The one-dimensional soft-Coulomb model of H₄⁺

Three electrons on a continuous line repel by w(r) = 1/√(r² + 0.5625), in atomic units. Fixed nuclei of charges 1, 1, 1 and 1 at x = −3, −1, 1 and 3 attract each with v(x) = −1/√((x + 3)² + 0.5625) − 1/√((x + 1)² + 0.5625) − 1/√((x − 1)² + 0.5625) − 1/√((x − 3)² + 0.5625). E is the lowest doublet, and E′ the lowest quartet. Nuclear repulsion is not included.

Bounds, including those on v, orbital energies and Onsager's cost, are rounded outwards (lower ones down, upper ones up). Gaps and the percentage recovered come from the printed numbers.

Cutting the line at ±10 with Neumann conditions can only lower E, and v ≥ −0.421 outside. With one, two or three electrons out there, their repulsion dropped and the rest bounded as below, the energy is at least −3.946 − 0.421 = −4.367, −2.259 − 2 × 0.421 = −3.101 or −3 × 0.421 = −1.263. So a lower bound for |x| < 10 holds on the whole line, up to −4.367.

At the nuclei, v(1) = −1/√16.5625 − 1/√4.5625 − 4/3 − 1/√4.5625 = −2.515 and v(3) = −1/√36.5625 − 1/√16.5625 − 1/√4.5625 − 4/3 = −2.213. Inside the cuts, orbitals 1 to 5 have energies of at least −2.259, −1.980, −1.658, −1.333, −0.910. Dropping w gives E ≥ −2 × 2.259 − 1.980 = −6.498.

Onsager: w is positive definite, so the three electrons with countercharges 0.6, 0.8, 0.8 and 0.6 at −3, −1, 1 and 3 have energy ≥ 0, self-terms included. In place of their repulsion, v becomes −0.4/√((x + 3)² + 0.5625) − 0.2/√((x + 1)² + 0.5625) − 0.2/√((x − 1)² + 0.5625) − 0.4/√((x − 3)² + 0.5625), at a cost of ½(3 + 0.6² + 0.8² + 0.8² + 0.6²)w(0) + 1.6w(2) + 0.96w(4) + 0.36w(6) ≤ 4.378. The new levels inside the cuts give E ≥ −2 × 0.595 − 0.492 − 4.378 = −6.060, recovering 30% of w's effect (about 1.44).

A preliminary trial state gives E ≤ −5.05. Bazley's inequality w ≥ P[P(w + c)⁻¹P]⁻¹P − c holds for any projection P and shift c > 0. If P keeps the orbital products with energy under the cutoff −5.05 + 3c, all others stay at or above −5.05, and a finite matrix gives the bound. Projected singly, the pairs in the orbitals (1,1,2), even or odd under exchange, would trade means for harmonic means:
pair | number | ⟨w⟩ | 1/⟨1/(w + 0.02)⟩ − 0.02
(1,1) even | 1 | 0.734 | 0.570
(1,2) odd | 1.5 | 0.575 − 0.190 ≈ 0.385 | 0.329
(1,2) even | 0.5 | 0.575 + 0.190 ≈ 0.765 | 0.604
First order is about −6.498 + 0.734 + 1.5 × 0.385 + 0.5 × 0.765 ≈ −4.804. The cutoff −4.99 keeps 19 doublets and gives −5.072. The best trial state's main configurations in the first eight orbitals have these uncertified weights.
orbitals | energy | in that matrix's lowest state | in the best trial state
(1,1,2) | −2 × 2.259 − 1.980 = −6.498 | 0.7211 | 0.6877
(1,2,3) | −2.259 − 1.980 − 1.658 = −5.897 | 0.1790 | 0.1890
(1,1,4) | −2 × 2.259 − 1.333 = −5.851 | 0.0753 | 0.0811
(1,3,4) | −2.259 − 1.658 − 1.333 = −5.250 | 0.0119 | 0.0155
(2,3,3) | −1.980 − 2 × 1.658 = −5.296 | 0.0069 | 0.0098
(1,2,5) | −2.259 − 1.980 − 0.910 = −5.149 | 0.0028 | 0.0042
(2,2,4) | −2 × 1.980 − 1.333 = −5.293 | 0.0030 | 0.0038
all others | – | under 0.0005 | 0.0089

Rayleigh–Ritz with walls at ±10 gives upper bounds, and gaps are relative to w's effect, 1.44.
c | cutoff | Neumann states | lower | upper | gap | time
0.02 | −4.99 | 19 | −5.072 | −5.038 | 2.4% | 90 ms
0.2 | −4.45 | 49 | −5.061 | −5.049 | 0.83% | 0.11 s
0.5 | −3.55 | 129 | −5.0564 | −5.0518 | 0.32% | 0.14 s
1 | −2.05 | 424 | −5.0542 | −5.0528 | 0.097% | 0.32 s
2 | 0.95 | 1527 | −5.05341 | −5.05313 | 0.019% | 2.6 s
With fewer states, Neumann cuts at ±4 give −5.236 inside but only −5.479 outside, and walls there give −4.852. Neumann cuts at ±6 give −5.057 inside and −4.720 outside, and walls there give −5.050. Altogether −5.05341 ≤ E ≤ −5.05313.

The same method encloses the other state.
state | bound without w (inside the cuts) | main orbitals and weight | lower | upper | minus E
lowest quartet | −5.897 | (1,2,3), 90% | −4.845789 | −4.845725 | [0.207341, 0.207685]

Moving the four nuclei gives:
spacings | nuclear repulsion | that plus E | E′ − E
1, 1, 1 | 3w(1) + 2w(2) + w(3) = 3.6597 | [−2.8895, −2.8874] | [0.81690, 0.81987]
1.5, 1.5, 1.5 | 3w(1.5) + 2w(3) + w(4.5) = 2.6548 | [−3.0415, −3.0404] | [0.42372, 0.42528]
2, 2, 2 | 3w(2) + 2w(4) + w(6) = 2.0613095 | [−2.99211, −2.99182] | [0.207341, 0.207685]
2.5, 2.5, 2.5 | 3w(2.5) + 2w(5) + w(7.5) = 1.6776 | [−2.89645, −2.89575] | [0.09770, 0.09863]
3.5, 3.5, 3.5 | 3w(3.5) + 2w(7) + w(10.5) = 1.2172 | [−2.72613, −2.72584] | [0.01917, 0.01962]
So along this path the total has a local minimum between (1, 1, 1) and (2, 2, 2).